Weighted cluster bounds for the infinite-U Hubbard model on the square lattice at n = 4/5

Spin-½ electrons move on an infinite two-dimensional lattice, and the operators c are projected so that no site is doubly occupied. The bond vectors, in the lattice basis, are (1,0), (0,1). Each site has four bonds.

  H = −Σ_bonds t T_ij,

with T_ij = Σ_σ (c†_iσ c_jσ + h.c.) and n_i = n_i↑ + n_i↓. Here t = 1. There are n = 4/5 electrons per site, and e is the ground-state energy per site. How well do clusters of 2 to 10 sites bound e from below?

Bounds are rounded outwards (lower ones down, upper ones up), and a tiny safety margin can shift even round values. Unless stated otherwise, gaps and percentages come from the printed numbers.

Single bonds. First write H as a sum of two-site operators h.
  2 per cell: h = −T_12. With N = 0 to 2 electrons the lowest levels are 0, −1 and 0.
A bond holds N = 8/5 on average, and the cheapest mixture has N = 1 and 2, with weights 2/5 and 3/5, so e ≥ 2 × [2/5 × (−1) + 3/5 × (0)] = −0.8000.

Upper bounds come from trial states. Uncorrelated sites, filled at random, have energy 0. A Fermi sea with one fixed spin direction on each site (a net spin of 0.40 per site) gives e ≤ −0.5739. Separate strips holding 7/8 of the bonds, in matrix-product states of bond dimension 50, give e ≤ −0.5364. A gap is the distance from a lower bound to −0.5739, relative to the energy 0.5739 gained over the uncorrelated sites.

Anderson's clusters. Averaging a ground state over the lattice's symmetries keeps its energy and gives equivalent terms equal means. So if a cluster operator h has the same total coefficient, for each type of term, as one cell of H − μ Σ n_i, then e − 0.8μ = ⟨h⟩, which is at least the lowest level λ of h over all sectors of particle number and Sᶻ. Each bound has its own best μ, and a cluster's means refer to a mixture of the lowest states of h with the right density. The table gives the lower bound on e when each total is shared equally, and when the shares are optimized. Sites are named by position, so 10 is the site at (1,0).
row | sites | shape | bonds | largest sector | equal weights | optimized | gap | seconds
(a) | 00 01 10 | path | 2 | 6 | −0.8486 | −0.8001 | 39% | <0.1
(b) | 00 01 10 11 | 4-ring | 4 | 12 | −0.8001 | −0.8001 | 39% | <0.1
(c) | 00 01 02 11 | star | 3 | 12 | −0.9238 | −0.8001 | 39% | <0.1
(d) | 00 01 02 10 11 | 4-ring, one dangling site | 5 | 30 | −0.8544 | −0.8001 | 39% | <0.1
(e) | 01 10 11 12 21 | star | 4 | 30 | −1.0001 | −0.8001 | 39% | <0.1
(f) | 00 01 02 10 11 12 | two 4-rings | 7 | 90 | −0.7613 | −0.7432 | 29% | <0.1
(g) | 01 02 10 11 12 21 | 4-ring, two dangling sites | 6 | 90 | −0.8397 | −0.7465 | 30% | 0.1
(h) | 00 01 02 10 11 12 21 | two 4-rings, one dangling site | 8 | 210 | −0.7656 | −0.7096 | 24% | 0.3
(i) | 00 01 02 10 11 12 20 21 | three 4-rings | 10 | 560 | −0.7253 | −0.6895 | 20% | 0.5
(j) | 01 02 10 11 12 13 21 22 | two 4-rings, two dangling sites | 9 | 560 | −0.7772 | −0.6885 | 20% | 0.4
(k) | 00 01 02 10 11 12 20 21 22 | four 4-rings | 12 | 1680 | −0.6980 | −0.6740 | 17% | 0.7
(l) | 01 02 03 10 11 12 13 21 22 | three 4-rings, one dangling site | 11 | 1680 | −0.7445 | −0.6766 | 18% | 2
(m) | 01 02 03 10 11 12 13 21 22 23 | four 4-rings, one dangling site | 13 | 4200 | −0.7187 | −0.6661 | 16% | 6
(n) | 01 02 10 11 12 13 20 21 22 31 | three 4-rings, two dangling sites | 12 | 4200 | −0.7658 | −0.6679 | 16% | 7
With equal weights (c), (d), (e), (g), (h), (j), (l), (m) and (n) each lose to some smaller cluster. Optimized, (i) with 8 sites beats every equal-weight row. At equal size, optimized (j) beats (i) despite having fewer bonds.

Number the sites as listed, from 1. Row (f) has bonds 12 14 23 25 36 45 56. Its optimized weights, at μ = 2.24, round to
  h = −1.19(T_12 + T_23 + T_45 + T_56)/4 − 0.36(T_14 + T_36)/2 − 0.45 T_25 − 0.85(n_1 + n_3 + n_4 + n_6)/4 − 1.39(n_2 + n_5)/2.
With 0, 1, 2, … electrons the lowest levels are about 0.00, −1.33, −2.06, −2.38, −2.535, −2.535, −2.24. The proved minimum gives e ≥ −2.5352 + 2.24 × 0.8 = −0.7432.

Row (k) has bonds 12 14 23 25 36 45 47 56 58 69 78 89. In its certificate, at μ = 2.42, h is the sum over rows of the coefficient times the average of the operators.
operators | equal share | mean at equal shares (uncertified) | optimized coefficient, rounded
T_ij, total −2:
  T_12, T_14, T_23, T_36, T_47, T_69, T_78, T_89 | 2/3 | 0.34 | −0.9
  T_25, T_45, T_56, T_58 | 1/3 | 0.37 | −1.1
n_i, total −2.42:
  n_1, n_3, n_7, n_9 | 4/9 | 0.84 | −0.48
  n_2, n_4, n_6, n_8 | 4/9 | 0.77 | −1.19
  n_5 | 1/9 | 0.73 | −0.75
The levels are about 0.00, −1.13, −1.67, −2.00, −2.31, −2.46, −2.575, −2.610, −2.609, −2.42. The proved minimum gives e ≥ −2.6103 + 2.42 × 0.8 = −0.6743. A separate certificate, not shown, has less rounded coefficients, and its own minimum over all particle numbers gives −0.6740. Equal weights let ⟨n_1⟩ exceed ⟨n_5⟩ by 0.11, and the optimum brings both to about 0.80.

Reweighting (k) gains 0.0240, or 19% of its gap at equal weights. By the unrounded bounds of separate runs, reweighting only n_i gives 46% of that gain and only T_ij gives 4%.

Result: −0.6661 ≤ e ≤ −0.5739, a gap of 16%. The lower bound comes from row (m), by a separate certificate that is not shown.